The C5–S1 spin correlation in 1,3,4-thiadiazole from density matrices under an energy cap

1,3,4-Thiadiazole, C₂H₂N₂S, is the planar ring S–CH–N–N–CH, numbered 1 to 5 in that order. The ring atoms lie on a circle in the yz plane, with z pointing from its centre to S1 and numbers increasing from +z towards +y, and outside bonds are radial. Its bonds, and their symmetric copies, are S1–C2 = 1.73, C2–N3 = 1.31, N3–N4 = 1.34 and C–H = 1.09 Å. Ĥ is the Coulomb Hamiltonian of 6 π electrons (38 more are frozen) in 5 orbitals: π₁² π₂² π₃² of Hartree–Fock (RHF) in cc-pVDZ, and the 2 virtual π combinations closest to the STO-3G space. Its rounded integrals define a finite-basis problem, not the continuum one. Energies are in mEh, with totals counted from E(RHF) = −583.271 Eh. The Fock levels are π₁ −598 (25% each on N3 and N4), π₂ −404 (68% on S1), π₃ −392 (33% each on C2 and C5), π₄ 179 (33% each on C2 and C5) and π₅ 290 (33% each on N3 and N4). Percentages are uncertified weights of orbitals on atoms and, below, of vectors in excitations i → a of the RHF determinant (only the largest are listed).

ψ is the lowest of 28 ¹A₁ states (in C₂v), and A is the C5–S1 spin correlation, the scalar product of the π spins on the two atoms, averaged over its C₂v images. Operators are projected on these states. Atomic orbitals are the valence STO-3G functions, projected on the active orbitals and Löwdin-orthogonalized. Enclose ⟨A⟩ in ψ by semidefinite programs over the 106 elements of the one- and two-electron density matrices, given the electron number N, the spin S and an upper bound U on the energy. Bounds are rounded outwards. Widths are taken from the printed bounds; other table entries, intermediate steps and diagnostics use unrounded values.

On the ¹A₁ states, verified factorizations give A₋ = −0.5 ≤ A ≤ A₊ = 0.125. Every state has ⟨O†O⟩ ≥ 0 for O ~ aa (D), a†a† (Q) and a†a (G), and ⟨O†O + OO†⟩ ≥ 0 for aaa (T1) and a†aa (T2). For O ~ a†a that keep its spin and spatial symmetry, the eigenstate ψ also obeys 4 Brillouin equations ⟨[Ĥ, O]⟩ = 0 (B) and, being the lowest, stability, ⟨[O†, [Ĥ, O]]⟩ ≥ 0 (St). So ⟨A⟩ lies between the extremes of A over all density matrices that pass these tests and have ⟨Ĥ⟩ ≤ U; no gap is needed. With U = −54.98, from full CI, verified dual solutions give these intervals, whose widths are in units of 0.00483, the distance from RHF's −0.07672 to the uncertified true −0.08155:
conditions | largest block | seconds | energy ≥ | ⟨A⟩ | width
D and occupations ≤ 2 | 9 | 0.16 | −1056 | [−1.500, 0.702] | 460
DQ | 9 | 0.19 | −103 | [−0.265, 0.001] | 55
DQG | 13 | 0.30 | −58.4 | [−0.117, −0.052] | 13
DQG + B | 13 | 0.31 | −58.4 | [−0.109, −0.059] | 10
DQG + T1 + T2 | 63 | 1.8 | −54.991 | [−0.0833, −0.0798] | 0.72
DQG + T1 + T2 + B | 63 | 1.9 | −54.991 | [−0.0829, −0.0803] | 0.54

B removes 23% of the DQG width. It cannot raise the energy bound, since the relaxed set is closed under orbital rotations. T1 and T2 take the distance from that bound to U from 3.42 to 0.011, for which a square-root law predicts a width of 0.065×√(0.011/3.42) ≈ 0.0037; it is 0.0035. Keeping occupations between 0 and 2, DQG + B gives [−0.117, −0.056] without D, [−0.177, −0.051] without Q and [−0.233, −0.008] without G.

On states of this N and S, with the squares O†O sorted by O's spin, the DQG certificates read, with rounded multipliers, A + 0.117 ⪰ 0.00556(U − Ĥ) + squares, whose mean in ψ includes 35% from singlet Q, 25% from singlet G and 21% from triplet G; and −0.052 − A ⪰ 0.00407(U − Ĥ) + squares, whose mean in ψ includes 37% from triplet G, 28% from singlet G and 15% from singlet Q. DQG's extreme one-electron density matrices (uncertified) differ most in:
element | at the minimum | in ψ | at the maximum
π₂–π₄ | −0.075 | 0.025 | 0.122
π₃–π₅ | −0.019 | 0.003 | 0.020
π₁–π₂ | 0.013 | 0.021 | 0.030
π₁–π₄ | 0.023 | 0.020 | 0.013
The minimum has |⟨[Ĥ, O]⟩| = 63 for the rotation of π₂ into π₄, and a violated doublet T2 condition, led by a†(π₄) a(π₅) a(π₄). The maximum has |⟨[Ĥ, O]⟩| = 67 for the rotation of π₂ into π₄, and a violated doublet T2 condition, led by a†(π₃) a(π₄) a(π₁).

Looser caps give these intervals, beside the extremes over genuine states under the same cap:
cap U | all ¹A₁ states (uncertified) | DQG | DQG + B | DQG + B + St
none | – | [−0.550, 0.188] | [−0.549, 0.188] | [−0.541, 0.178]
0 (RHF) | [−0.231, 0.004] | [−0.246, 0.012] | [−0.214, 0.005] | [−0.214, 0.001]
−53.3 (CISD) | [−0.104, −0.061] | [−0.125, −0.046] | [−0.116, −0.053] | [−0.116, −0.053]
−54.98 (full CI) | [−0.0826, −0.0805] | [−0.117, −0.052] | [−0.109, −0.059] | [−0.109, −0.059]

The RHF value, −0.07672, is first excluded by DQG + T1 + T2, and DQG + T1 + T2 + B proves that correlation in this space lowers ⟨A⟩ by 0.0035 to 0.0062. ⟨A⟩ is negative, as DQG is the first to prove.